Weighted cluster bounds for the two-orbital Kanamori model on the stacked honeycomb lattice at n = 15/8

Spin-½ electrons move on an infinite three-dimensional lattice with sites A and B in each cell. Each site i also has a second orbital, labelled i′. Each cell's bonds, with the far end's cell offset in brackets, are of two types:
  α: A–B, B–A(1,0,0), B–A(0,1,0), with t = 1, t′ = 0.5
  β (between layers): A–A(0,0,1), B–B(0,0,1), with t = 0.5, t′ = 0.25
Each site has five bonds.

  H = Σ_bonds [−t T_ij − t′ T_i′j′] + Σ_sites [U d_i + U₂ d_i′ + U′ n_i n_i′ − J_H(2 S_i·S_i′ + (1/2) n_i n_i′ − P_ii′)],

with T_ij = Σ_σ (c†_iσ c_jσ + h.c.), n_i = n_i↑ + n_i↓, d_i = n_i↑ n_i↓, S_i the spin at i and P_ij = c†_i↑ c†_i↓ c_j↓ c_j↑ + h.c. Here U = 4, U₂ = 4, U′ = 2 and J_H = 1. There are n = 15/8 electrons per site, or 15/4 per cell, and e is the ground-state energy per site. How well do clusters of 2 to 4 sites bound e from below?

Bounds are rounded outwards (lower ones down, upper ones up), and levels are rounded down unless marked “about”. Unless stated otherwise, gaps and percentages come from the printed numbers.

Single bonds. Sharing each site's terms equally among its bonds writes H − μ Σ (n_i + n_i′), with μ = 1.4, as a sum of two-site operators h.
  α, 3 per cell: h = −T_12 − 0.5 T_1′2′ + 0.8(d_1 + d_1′ + d_2 + d_2′) + 0.3(n_1 n_1′ + n_2 n_2′) − 0.4(S_1·S_1′ + S_2·S_2′) + 0.2(P_11′ + P_22′) − 0.28(n_1 + n_1′ + n_2 + n_2′). With N = 0 to 8 electrons the lowest levels are 0, −1.28, −2.2084, −2.6994, −2.8704, −1.8594, −0.5284, 1.24 and 3.36.
  β, 2 per cell: h = −0.5 T_12 − 0.25 T_1′2′ + 0.8(d_1 + d_1′ + d_2 + d_2′) + 0.3(n_1 n_1′ + n_2 n_2′) − 0.4(S_1·S_1′ + S_2·S_2′) + 0.2(P_11′ + P_22′) − 0.28(n_1 + n_1′ + n_2 + n_2′). The levels are 0, −0.78, −1.2484, −1.5008, −1.4987, −0.6608, 0.4316, 1.74 and 3.36.
A cell has ⟨Σ (n_i + n_i′)⟩ = 3.75, so e ≥ [3 × (−2.8704) + 2 × (−1.5008) + 1.4 × 3.75]/2 = −3.1814.

Upper bounds come from trial states. Uncorrelated sites, filled at random so as to minimize just the on-site terms, have energy 0.875. A Hartree–Fock state in a doubled cell (local spins up to 0.46 per orbital, hardly any net spin) gives e ≤ 0.0274. Separate rods holding 1/2 of the bonds, in matrix-product states of bond dimension 50, give e ≤ 0.1607. A gap is the distance from a lower bound to 0.0274, relative to the energy 0.875 − 0.0274 = 0.8476 gained over the uncorrelated sites.

Anderson's clusters. Averaging a ground state over the lattice's symmetries keeps its energy and gives equivalent terms equal means. All sites are equivalent. So if a cluster operator h has the same total coefficient, for each type of term, as one cell of H − μ Σ (n_i + n_i′), then 2e − 3.75μ = ⟨h⟩, which is at least the lowest level λ of h over all sectors of particle number and Sᶻ. Each bound has its own best μ, and a cluster's means refer to a mixture of the lowest states of h with the right density. The table gives the lower bound on e when each total is shared equally, and when the shares are optimized. Sites are named by position, so B100 is site B of cell (1,0,0).
row | sites | shape | bonds | largest sector | equal weights | optimized | gap | seconds
(a) | A000 B000 A001 | path | 1α 1β | 400 | −2.4387 | −2.1155 | 253% | 0.6
(b) | A000 B000 A001 B001 | 4-ring | 2α 2β | 4900 | −1.8232 | −1.8232 | 218% | 1
(c) | A000 B000 B001 A010 | star | 2α 1β | 4900 | −1.4463 | −1.1222 | 136% | 15
At equal size, optimized (c) beats (b) despite having fewer bonds.

Number the sites as listed, from 1. Row (a) has bonds α 12, β 13. In its certificate, at μ = 2.05, h is the sum over rows of the coefficient times the average of the operators.
operators | equal share | mean at equal shares (uncertified) | optimized coefficient, rounded
d_i, total 8:
  d_1 | 1/3 | 0.20 | 5.17
  d_2 | 1/3 | 0.20 | 2.86
  d_3 | 1/3 | 0.02 | −0.03
d_i′, total 8:
  d_1′ | 1/3 | 0.14 | 4.79
  d_2′ | 1/3 | 0.12 | 3.06
  d_3′ | 1/3 | 0.01 | 0.15
n_i n_i′, total 3:
  n_1 n_1′ | 1/3 | 0.89 | 1.84
  n_2 n_2′ | 1/3 | 0.87 | 1.17
  n_3 n_3′ | 1/3 | 0.78 | −0.01
S_i·S_i′, total −4:
  S_1·S_1′ | 1/3 | 0.04 | −2.73
  S_2·S_2′ | 1/3 | 0.04 | −1.3
  S_3·S_3′ | 1/3 | 0.18 | 0.03
P_ii′, total 2:
  P_11′ | 1/3 | −0.02 | 1.19
  P_22′ | 1/3 | −0.02 | 0.79
  P_33′ | 1/3 | −0.003 | 0.02
n_i, total −4.1:
  n_1 | 1/3 | 1.00 | −2.77
  n_2 | 1/3 | 1.00 | −1.25
  n_3 | 1/3 | 1.00 | −0.08
n_i′, total −4.1:
  n_1′ | 1/3 | 0.94 | −2.63
  n_2′ | 1/3 | 0.91 | −1.38
  n_3′ | 1/3 | 0.78 | −0.09
The terms that leave no choice add −3 T_12 − 1.5 T_1′2′ − T_13 − 0.5 T_1′3′.
With 0, 1, 2, … electrons the lowest levels are about 0.00, −5.23, −8.70, −10.96, −11.925, −11.926, −11.918, −11.896, −11.74, −8.15, −3.01, 3.32, 11.60. The proved minimum gives e ≥ [−11.9264 + 2.05 × 3.75]/2 ≥ −2.1195. A separate certificate, not shown, has less rounded coefficients, and its own minimum over all particle numbers gives −2.1155. Equal weights let ⟨d_2⟩ exceed ⟨d_3⟩ by 0.18, and the optimum brings both to about 0.16.

Reweighting (a) gains 0.3232, or 13% of its gap at equal weights. By the unrounded bounds of separate runs, reweighting only d_i with d_i′ gives 54% of that gain, only S_i·S_i′ gives 24%, only n_i with n_i′ gives 3%, only n_i n_i′ gives 2% and only P_ii′ gives 1%. Reweighting all but d_i with d_i′ gives 35%, all but S_i·S_i′ gives 86%, all but n_i with n_i′ gives 87%, all but n_i n_i′ gives 85% and all but P_ii′ gives 94%.

The gap 2.1429 of (a) splits among the terms of H by the difference of their uncertified means:
term | coefficient per site | mean in the bound | in the best trial state | part of the gap
T_ij on α bonds | −1.5 | 1.72746 | 0.69025 | 1.556
T_i′j′ on α bonds | −0.75 | 1.52464 | 0.40196 | 0.842
T_ij on β bonds | −0.5 | 0.68013 | 0.26597 | 0.207
T_i′j′ on β bonds | −0.25 | 0.71524 | 0.14192 | 0.143
d_i | 4 | 0.15643 | 0.09273 | −0.255
d_i′ | 4 | 0.10135 | 0.03500 | −0.265
n_i n_i′ | 1.5 | 0.83792 | 0.87500 | 0.056
S_i·S_i′ | −2 | 0.06449 | 0.14535 | −0.162
P_ii′ | 1 | −0.02093 | 0.00000 | 0.021

Result: −1.1222 ≤ e ≤ 0.0274, a gap of 136%. The lower bound comes from row (c), by a separate certificate that is not shown.